Be₂⁷⁺ at a bond length of 0.6: bounding the mean inverse distance from a nucleus from both sides by a moment bootstrap

An electron moves around two fixed nuclei on the z axis: A, of charge 4, at z = −0.3, and B, of charge 4, at z = 0.3. Its distances are a from A and b from B. E is the ground-state energy. In atomic units, without the constant Coulomb energy between A and B,
  H = −∇²/2 + V, with V = −4/a − 4/b.
Take it as known from a trial state that E ≤ −16.21152. The trial state's other means are not bounds, however. The task is to bound the mean inverse distance from a nucleus in the exact state, without a basis set.

The configurations are |a − b| ≤ 0.6 ≤ a + b. Let c = (a² + b² − 0.36)/(2ab), the cosine of the angle between the directions to A and B. The lowest state is unique and has no nodes, so it is a function of a and b that is symmetric in a and b. With Δ = ∇²,
  |∇a|² = 1, |∇b|² = 1, ∇a·∇b = c, Δa = 2/a, Δb = 2/b.
The quantity to bound is the mean of O = 1/(2a) + 1/(2b). In the trial state, which comes from a large variational calculation, this mean is about 3.10 (computed).

Let ψ be the lowest state, ⟨X⟩ the mean of X with weight |ψ|², and g = ∇ ln ψ. For any function f, ⟨f(H − E)⟩ = 0, which after integrating by parts reads
  ⟨f|g|²/2 + f(V − E) − Δf/4⟩ = 0.
For any vector field Y, integrating by parts gives
  ⟨Y·g + div Y/2⟩ = 0,
where div(h∇v) = ∇h·∇v + hΔv. Here Y and ∇f must stay bounded near the charges, have no jumps, and grow at most like a power, so that no boundary term is left. The bootstrap keeps a few of these identities, forgets that they come from a wave function, and allows any probability distribution of the configuration and of g that satisfies them. The bound is the most extreme mean of any allowed distribution. An identity that this distribution already satisfies can't improve it alone. One that it violates may not either, if other distributions tie with it. To prove a bound, add the identities with multipliers, so that f and Y become sums. Completing the square in g gives
  ⟨f(V − E) − Δf/4 + div Y/2 − |Y|²/(2f)⟩ ≤ 0, provided that f ≥ 0.
As f ≥ 0, this stays true with E raised to −16.21152. Call the function in these brackets U. Then if O + U ≥ C everywhere, ⟨O⟩ ≥ C, and if O − U ≤ C everywhere, ⟨O⟩ ≤ C. “Proved” means that this was verified rigorously for all configurations by Bernstein subdivision. Proved bounds are rounded outwards. Limits are for ε → 0⁺, and a vanishing probability can still add to a mean that is large there. The distributions are rounded, so they meet even the kept identities only to within about 3% of their terms.

Each round scans a list of 16 simple identities for single additions, taking each f with its matching Y. It also looks for groups, by adding all the identities up to some degree and, if they gain, dropping the least useful in turn. It sets aside additions that gain too little, are numerically doubtful, or would bring more than 6 new identities or 14 in all. Of the rest it keeps the one with the largest estimate of ln(old gap/new gap)/(n + 1), even if another has a better bound. Here n is the number of identities added, and the gap is to the trial state's mean of O. Any other additions shown are picked afterwards, and only if their bounds are worse and don't nearly tie. The tests on the distributions also come afterwards, and play no part in the choice.

First the lower bound. Start with (1) and (2):
  (1) f = 1: ⟨|g|²⟩/2 − 4⟨1/a⟩ − 4⟨1/b⟩ − E = 0.
  (2) Y = ∇a + ∇b: ⟨∇a·g⟩ + ⟨∇b·g⟩ + ⟨1/a⟩ + ⟨1/b⟩ = 0.
With f = 0.175 and Y = 0.2∇a + 0.2∇b, ⟨O⟩ ≥ 2.37 is proved.
The allowed distribution with the smallest ⟨O⟩ is about this one (computed), which no wave function has:
  probability 1 at a = 1.1, b = 0.5 (on the axis, on the side of B), with g = −1.14∇a − 1.14∇b
  probability 1.9ε at a = 0.6 + ε, b = ε (at B), with g = −1.14∇a − 1.14∇b

Round 1. Some of the candidate identities, tested on this distribution with E = −16.21152:
  (3) f = a + b: ⟨(a + b)|g|²⟩/2 − ⟨1/a⟩/2 − ⟨1/b⟩/2 − 8 − 4⟨a/b⟩ − 4⟨b/a⟩ − E⟨a + b⟩ = 0.
    Here the left side is 4.2 − 0.5 − 2.0 − 8.0 − 13.4 − 1.8 + 25.9 ≈ 4.4.
  (4) Y = a∇b + b∇a: ⟨b∇a·g⟩ + ⟨a∇b·g⟩ + ⟨a/b⟩ + ⟨b/a⟩ + ⟨c⟩ = 0.
    Here the left side is −1.14 − 2.51 + 3.34 + 0.45 + 1.00 ≈ 1.14.
  (5) f = a² + b²: ⟨(a² + b²)|g|²⟩/2 − 3 − 4⟨a²/b⟩ − 4⟨a⟩ − 4⟨b²/a⟩ − 4⟨b⟩ − E⟨a² + b²⟩ = 0.
    Here the left side is 3.8 − 3.0 − 12.4 − 4.4 − 0.9 − 2.0 + 23.7 ≈ 4.8.
  (6) Y = a²∇b + b²∇a: ⟨b²∇a·g⟩ + ⟨a²∇b·g⟩ + ⟨a²/b⟩ + ⟨b²/a⟩ + ⟨ac⟩ + ⟨bc⟩ = 0.
    Here the left side is −0.57 − 2.76 + 3.10 + 0.23 + 1.10 + 0.50 ≈ 1.60.
  (7) Y = a²∇a + b²∇b: ⟨a²∇a·g⟩ + ⟨b²∇b·g⟩ + 2⟨a⟩ + 2⟨b⟩ = 0.
    Here the left side is −2.76 − 0.57 + 2.20 + 1.00 ≈ −0.13.
  (8) Y = a∇a + b∇b: ⟨a∇a·g⟩ + ⟨b∇b·g⟩ + 3 = 0.
    Here the left side is −2.51 − 1.14 + 3.00 ≈ −0.65.
  (9) f = ab: ⟨ab|g|²⟩/2 − ⟨a/b⟩/2 − ⟨b/a⟩/2 − 4⟨a⟩ − 4⟨b⟩ − ⟨c⟩/2 − E⟨ab⟩ = 0.
    Here the left side is 1.43 − 1.67 − 0.23 − 4.40 − 2.00 − 0.50 + 8.92 ≈ 1.55.
  (10) Y = ab∇a + ab∇b: ⟨ab∇a·g⟩ + ⟨ab∇b·g⟩ + ⟨a(3 + c)⟩/2 + ⟨b(3 + c)⟩/2 = 0.
    Here the left side is −1.25 − 1.25 + 2.20 + 1.00 ≈ 0.70.
Adding identities to those kept so far would give (computed):
  (5), (6) and (7): ⟨O⟩ ≥ 2.81
  (3), (4) and (8): ⟨O⟩ ≥ 2.88
  (9) and (10): ⟨O⟩ ≥ 2.77
Keep (3), (4) and (8). Leaving one of them out would give, for example (computed):
  (3) and (4) alone: ⟨O⟩ ≥ 2.79
  (3) and (8) alone: no gain (meaning under about 1% of what is left to gain)
With f = 0.349 + 0.16a + 0.16b and Y = (0.7 − 0.4a + 1.3b)∇a + (0.7 + 1.3a − 0.4b)∇b, ⟨O⟩ ≥ 2.87 is proved.
The allowed distribution with the smallest ⟨O⟩ is about this one (computed), which no wave function has:
  probability 0.66 at a = 0.544, b = 0.203 (on the side of B), with g = −1.59∇a − 2.83∇b
  probability 0.34 at a = 0.96, b = 0.36 (on the axis, on the side of B), with g = −1.4∇a − 3.22∇b
  probability 0.0091ε at a = 1/ε + 0.6, b = 1/ε (far away, on the axis, on the side of B), with g = −2.81∇a − 2.81∇b

Round 2. Some of the candidate identities, tested on this distribution with E = −16.21152:
  (5) as above.
    Here the left side tends to +∞.
  (6) as above.
    Here the left side tends to −∞.
  (7) as above.
    Here the left side tends to −∞.
  (11) f = a²b + ab²: ⟨(a²b + ab²)|g|²⟩/2 − ⟨a²/b⟩/2 − 3⟨a⟩/2 − ⟨b²/a⟩/2 − 3⟨b⟩/2 − 4⟨a²⟩ − 8⟨ab⟩ − ⟨ac⟩ − 4⟨b²⟩ − ⟨bc⟩ − E⟨a²b + ab²⟩ = 0.
    Here the left side tends to +∞.
  (12) Y = a²b∇b + ab²∇a: ⟨ab²∇a·g⟩ + ⟨a²b∇b·g⟩ + 3⟨a²⟩/2 + 3⟨b²⟩/2 + 2⟨abc⟩ = 0.
    Here the left side tends to −∞.
  (13) Y = a²b∇a + ab²∇b: ⟨a²b∇a·g⟩ + ⟨ab²∇b·g⟩ + 4⟨ab⟩ + ⟨a²c⟩/2 + ⟨b²c⟩/2 = 0.
    Here the left side tends to −∞.
  (9) as above.
    Here the left side tends to +∞.
  (10) as above.
    Here the left side tends to −∞.
Adding identities to those kept so far would give (computed):
  (5), (6) and (7): ⟨O⟩ ≥ 3.010
  (11), (12) and (13): ⟨O⟩ ≥ 3.028
  (9) and (10): no gain
Keep (11), (12) and (13). Leaving one of them out would give, for example (computed):
  (11) and (12) alone: ⟨O⟩ ≥ 2.962
  (11) and (13) alone: no gain
With f = 0.4943 + 0.322a + 0.322b + 0.088a²b + 0.088ab² and Y = (1.054 − 0.3a + 2.3b − 2.2a²b + 2.7ab²)∇a + (1.054 + 2.3a − 0.3b + 2.7a²b − 2.2ab²)∇b, ⟨O⟩ ≥ 3.026 is proved.
The allowed distribution with the smallest ⟨O⟩ is about this one (computed), which no wave function has:
  probability 0.508 at a = 0.647, b = 0.257 (on the side of B), with g = −1.67∇a − 3.33∇b
  probability 0.23 at a = 0.85, b = 0.52 (on the side of B), with g = −1.81∇a − 3.4∇b
  probability 0.21 at a = 0.42, b = 0.18 (between A and B, on the side of B), with g = −1.89∇a − 2.92∇b
  probability 0.052 at a = 0.66, b = 0.06 (on the axis, on the side of B), with g = −1.29∇a − 3.59∇b
  probability 0.0066ε³ at a = 1/ε + 0.6, b = 1/ε (far away, on the axis, on the side of B), with g = −2.84∇a − 2.84∇b

Round 3. Some of the candidate identities, tested on this distribution with E = −16.21152:
  (7) as above.
    Here the left side is −1.40 − 0.43 + 1.29 + 0.58 ≈ 0.04.
  (9) as above.
    Here the left side is 2.00 − 1.36 − 0.22 − 2.59 − 1.16 − 0.10 + 3.31 ≈ −0.12.
  (10) as above.
    Here the left side is −0.67 − 0.84 + 1.07 + 0.49 ≈ 0.05.
Adding identities to those kept so far would give (computed):
  (7): ⟨O⟩ ≥ 3.030
  (9) and (10): ⟨O⟩ ≥ 3.048
Keep (9) and (10). Leaving one of them out would give, for example (computed):
  (9) alone: ⟨O⟩ ≥ 3.032
  (10) alone: ⟨O⟩ ≥ 3.034
With f = 0.2274 + 0.095a + 0.095b + 0.8ab + 0.007a²b + 0.007ab² and Y = (0.388 − 0.09a + 0.9b + 2.3ab − 2.4a²b + 2.4ab²)∇a + (0.388 + 0.9a − 0.09b + 2.3ab + 2.4a²b − 2.4ab²)∇b, ⟨O⟩ ≥ 3.046 is proved.
One more round was tried, but did not end in a better proved bound.

Now the upper bound. Start with (1) and (2).
With f = 0.175 and Y = 1.2∇a + 1.2∇b, ⟨O⟩ ≤ 13.7 is proved.
The allowed distribution with the largest ⟨O⟩ is about this one (computed), which no wave function has:
  probability 1 at a = 1.1, b = 0.5 (on the axis, on the side of B), with g = −6.86∇a − 6.86∇b
  probability 24ε at a = 0.6 + ε, b = ε (at B), with g = −6.86∇a − 6.86∇b

Round 1. Some of the candidate identities, tested on this distribution with E = −16.21152:
  (3) as above.
    Here the left side is 151 − 0.5 − 13 − 8 − 66 − 2 + 26 ≈ 88.
  (4) as above.
    Here the left side is −6.9 − 15.1 + 16.6 + 0.5 + 1.0 ≈ −3.9.
  (9) as above.
    Here the left side is 51.8 − 8.3 − 0.2 − 4.4 − 2.0 − 0.5 + 8.9 ≈ 45.3.
  (10) as above.
    Here the left side is −7.55 − 7.55 + 2.20 + 1.00 ≈ −11.90.
Adding identities to those kept so far would give (computed):
  (3) and (4): ⟨O⟩ ≤ 4.6
  (9) and (10): no gain
Keep (3) and (4). Leaving one of them out would give, for example (computed):
  (3) alone: no gain
With f = −0.06 + 0.56a + 0.56b and Y = (0.3 + 3b)∇a + (0.3 + 3a)∇b, ⟨O⟩ ≤ 4.61 is proved.
The allowed distribution with the largest ⟨O⟩ is about this one (computed), which no wave function has:
  probability 0.63 at a = 0.804, b = 0.204 (on the axis, on the side of B), with g = −1.81∇a − 5.38∇b
  probability 0.37 at a = 0.52, b = 0.08 (between A and B, on the side of B), with g = −2∇a − 6.74∇b

Round 2. Some of the candidate identities, tested on this distribution with E = −16.21152:
  (8) as above.
    Here the left side is −2.73 − 1.06 + 3.00 ≈ −0.79.
  (9) as above.
    Here the left side is 2.84 − 2.44 − 0.11 − 2.80 − 0.63 − 0.13 + 1.92 ≈ −1.35.
  (10) as above.
    Here the left side is −0.67 − 0.82 + 1.21 + 0.29 ≈ 0.01.
Adding identities to those kept so far would give (computed):
  (8): ⟨O⟩ ≤ 3.89
  (9) and (10): no gain
Keep (8). With f = 0.44 and Y = (1.4 − 1.7a + 1.7b)∇a + (1.4 + 1.7a − 1.7b)∇b, ⟨O⟩ ≤ 3.9 is proved.
The allowed distribution with the largest ⟨O⟩ is about this one (computed), which no wave function has:
  probability 1 at a = 0.615, b = 0.163 (on the side of B), with g = −1.4∇a − 4.93∇b
  probability 0.035ε at a = 1/ε + 0.6, b = 1/ε (far away, on the axis, on the side of B), with g = −0.86∇a − 5.5∇b

Round 3. Some of the candidate identities, tested on this distribution with E = −16.21152:
  (11) as above.
    Here the left side tends to +∞.
  (12) as above.
    Here the left side tends to −∞.
  (13) as above.
    Here the left side tends to −∞.
  (5) as above.
    Here the left side tends to +∞.
  (6) as above.
    Here the left side tends to −∞.
  (7) as above.
    Here the left side tends to −∞.
  (14) f = a³ + b³: ⟨(a³ + b³)|g|²⟩/2 − 3⟨a⟩ − 3⟨b⟩ − 4⟨a³/b⟩ − 4⟨a²⟩ − 4⟨b³/a⟩ − 4⟨b²⟩ − E⟨a³ + b³⟩ = 0.
    Here the left side tends to +∞.
  (15) Y = a³∇b + b³∇a: ⟨b³∇a·g⟩ + ⟨a³∇b·g⟩ + ⟨a³/b⟩ + ⟨b³/a⟩ + 3⟨a²c⟩/2 + 3⟨b²c⟩/2 = 0.
    Here the left side tends to −∞.
  (16) Y = a³∇a + b³∇b: ⟨a³∇a·g⟩ + ⟨b³∇b·g⟩ + 5⟨a²⟩/2 + 5⟨b²⟩/2 = 0.
    Here the left side tends to −∞.
Adding identities to those kept so far would give (computed):
  (11), (12) and (13): ⟨O⟩ ≤ 3.61
  (5), (6) and (7): ⟨O⟩ ≤ 3.26
  (14), (15) and (16): ⟨O⟩ ≤ 3.32
Keep (5), (6) and (7). Leaving one of them out would give, for example (computed):
  (5) and (6) alone: ⟨O⟩ ≤ 3.60
  (5) and (7) alone: ⟨O⟩ ≤ 3.27
With f = 1.2179 − 1.41a − 1.41b + 1.04a² + 1.04b² and Y = (2.51 − 5.6a + 0.1b + 4a² + 0.6b²)∇a + (2.51 + 0.1a − 5.6b + 0.6a² + 4b²)∇b, ⟨O⟩ ≤ 3.264 is proved.
The allowed distribution with the largest ⟨O⟩ is about this one (computed), which no wave function has:
  probability 0.67 at a = 0.558, b = 0.189 (on the side of B), with g = −1.28∇a − 3.5∇b
  probability 0.19 at a = 0.66, b = 0.66 (in the midplane), with g = −3.36∇a − 3.36∇b
  probability 0.096 at a = 0.94, b = 0.34 (on the axis, on the side of B), with g = −1.95∇a − 3.74∇b
  probability 0.044 at a = 0.66, b = 0.06 (on the axis, on the side of B), with g = −0.86∇a − 3.81∇b

Round 4. Some of the candidate identities, tested on this distribution with E = −16.21152:
  (9) as above.
    Here the left side is 2.47 − 1.46 − 0.23 − 2.47 − 1.15 − 0.11 + 3.01 ≈ 0.06.
  (10) as above.
    Here the left side is −0.70 − 0.87 + 1.01 + 0.48 ≈ −0.08.
  (11) as above.
    Here the left side is 2.96 − 0.90 − 0.93 − 0.09 − 0.43 − 1.58 − 1.49 − 0.17 − 0.47 − 0.10 + 3.28 ≈ 0.08.
  (12) as above.
    Here the left side is −0.365 − 0.596 + 0.593 + 0.177 + 0.153 ≈ −0.038.
  (13) as above.
    Here the left side is −0.503 − 0.397 + 0.743 + 0.070 + 0.029 ≈ −0.058.
  (14) as above.
    Here the left side is 4.25 − 1.86 − 0.86 − 4.58 − 1.58 − 0.38 − 0.47 + 5.29 ≈ −0.19.
  (15) as above.
    Here the left side is −0.32 − 1.20 + 1.14 + 0.09 + 0.21 + 0.09 ≈ 0.01.
  (16) as above.
    Here the left side is −0.928 − 0.328 + 0.988 + 0.295 ≈ 0.027.
Adding identities to those kept so far would give (computed):
  (9) and (10): ⟨O⟩ ≤ 3.157
  (11), (12) and (13): ⟨O⟩ ≤ 3.218
  (14), (15) and (16): ⟨O⟩ ≤ 3.254
Keep (9) and (10). Leaving one of them out would give, for example (computed):
  (9) alone: no gain
  (10) alone: ⟨O⟩ ≤ 3.244
With f = 0.966 − 0.59a − 0.59b + 0.683a² − 0.97ab + 0.683b² and Y = (2.162 − 3.45a + 1.5b + 2.5a² − 3ab + 0.8b²)∇a + (2.162 + 1.5a − 3.45b + 0.8a² − 3ab + 2.5b²)∇b, ⟨O⟩ ≤ 3.159 is proved.

Together, 3.046 ≤ ⟨O⟩ ≤ 3.159.